Building a superpotential for a potential that changes its power, one function at a time

In the continuum in three dimensions, H = −∇² + V(r) (ħ = 1, mass ½), with V(r) = 30r²/(1 + r). Bound the lowest level E with ℓ = 0 and with ℓ = 1 by factorizing H. Errors are relative to the kinetic energy.

Bounds are rounded outwards (lower ones down, upper ones up). Errors come from the printed numbers, unless stated otherwise.

For ℓ = 0 and any φ(r), let A = d/dr − 1/r + φ. On reduced radial functions H = A†A + L, where L = V + φ′ + 2φ/r − φ², so E ≥ inf L (Barta), as A†A ≥ 0. If the solution of Au = 0 has a finite norm and energy, it gives the upper bound ⟨L⟩. Maximizing inf L is a convex problem. Of 32 candidate terms, each step adds the one that does best and can be rounded and proved in interval arithmetic, with near ties going to the shorter formula. A few of the others, picked by rank, are compared with it, using unrounded and uncertified optima. The tables give each step's bounds, L at a few radii, and the time to round and prove the lower bound. Errors are measured from the middle of the node count's interval.

1. Alone, r/(4 + r²) leaves an error of 4.3%. Using r e^(−0.25r²) instead would make it 1.3 times as large, and using r/√(4 + r²) instead would make it 2.1 times as large. With φ = 16.4r/(4 + r²), L = 30r²/(1 + r) + 49.2/(4 + r²) − 301.76r²/(4 + r²)² ≥ 12.26, tightest at r ≈ 0.72. Here u = r (4 + r²)^(−8.2).
2. Adding r e^(−0.25r²) removes 42% of the error. That gain would be 30% as large with r/√(4 + r²), 21% with r/(0.04 + r²) and 18% with √r. With φ = 42r/(4 + r²) − 6.377r e^(−0.25r²), L = 30r²/(1 + r) + 126/(4 + r²) − 1848r²/(4 + r²)² − 19.131e^(−0.25r²) + 3.1885r²e^(−0.25r²) + 535.668r²e^(−0.25r²)/(4 + r²) − 40.666129r²e^(−0.5r²) ≥ 12.36, tightest at r ≈ 0 and 0.73. Here u = r (4 + r²)⁻²¹ exp(−12.754e^(−0.25r²)).
3. Adding r e^(−25r²) removes 29% of the error. That gain would be 86% as large with e^(−5r), 73% with r e^(−5r) and 52% with r/√(0.04 + r²). With φ = 42.7r/(4 + r²) − 6.59r e^(−0.25r²) + 0.05r e^(−25r²), φ′ = −42.7(2 + r)(r − 2)/(4 + r²)² + 3.295(r² − 2)e^(−0.25r²) + (0.05 − 2.5r²)e^(−25r²) and L ≥ 12.401, tightest at r ≈ 0 and 0.67.

A validated node count gives 12.49975 < E < 12.49976, with a kinetic energy near 5.52.
step | lower | error | upper | error | L(0.1) | L(0.32) | L(0.56) | L(0.85) | L(1) | time
1 | 12.26 | 4.3% | 12.524 | 0.44% | 12.35 | 12.48 | 12.35 | 12.36 | 12.77 | 30 ms
2 | 12.36 | 2.5% | 12.5016 | 0.033% | 12.42 | 12.54 | 12.44 | 12.42 | 12.63 | 60 ms
3 | 12.401 | 1.8% | 12.5029 | 0.057% | 12.405 | 12.454 | 12.422 | 12.501 | 12.761 | 0.2 s

Refitting without one term multiplies the final unrounded error by 2.7 (r/(4 + r²)), 2.0 (r e^(−0.25r²)) and 1.3 (r e^(−25r²)).

For ℓ = 1, L = V + φ′ + 4φ/r − φ².

1. Alone, r/√(4 + r²) leaves an error of 4.8%. Using r/(4 + r²) instead would make it 1.2 times as large, and using r e^(−0.25r²) instead would make it 1.7 times as large. With φ = 7.77r/√(4 + r²), L = 38.85/√(4 + r²) + 30r²/(1 + r) − 60.3729r²/(4 + r²) − 7.77r²/(4 + r²)^(3/2) ≥ 19.42, tightest at r ≈ 0 and 1.2. Here u = r² exp(−7.77√(4 + r²)).
2. Adding r e^(−4r²) removes 86% of the error. That gain would be 99.7% as large with r e^(−5r). With φ = 7.54r/√(4 + r²) + 0.19r e^(−4r²), L = 37.7/√(4 + r²) + 30r²/(1 + r) − 56.8516r²/(4 + r²) − 7.54r²/(4 + r²)^(3/2) + 0.95e^(−4r²) − 1.52r²e^(−4r²) − 2.8652r²e^(−4r²)/√(4 + r²) − 0.0361r²e^(−8r²) ≥ 19.773, tightest at r ≈ 0.89. Here u = r² exp(0.02375e^(−4r²) − 7.54√(4 + r²)).
3. Adding r e^(−0.25r²) removes 59% of the error. That gain would be 89% as large with r/(4 + r²). With φ = 8.2r/√(4 + r²) + 0.22r e^(−4r²) − 0.3506r e^(−0.25r²), φ′ = 32.8/(4 + r²)^(3/2) + 0.22(1 − 8r²)e^(−4r²) + 0.1753(r² − 2)e^(−0.25r²) and L ≥ 19.807, tightest at r ≈ 0.59 and 1.1.

A validated node count gives 19.831035 < E < 19.831036, with a kinetic energy near 8.58.
step | lower | error | upper | error | L(0.2) | L(0.53) | L(0.79) | L(1.1) | L(2) | time
1 | 19.42 | 4.8% | 19.8339 | 0.033% | 19.69 | 20.08 | 19.89 | 19.49 | 22.18 | 40 ms
2 | 19.773 | 0.68% | 19.8334 | 0.028% | 19.865 | 19.802 | 19.777 | 19.813 | 23.570 | 90 ms
3 | 19.807 | 0.28% | 19.83144 | 0.0047% | 19.892 | 19.811 | 19.822 | 19.808 | 21.964 | 0.1 s

These factorizations alone put the excitation energy between 7.30 and 7.44.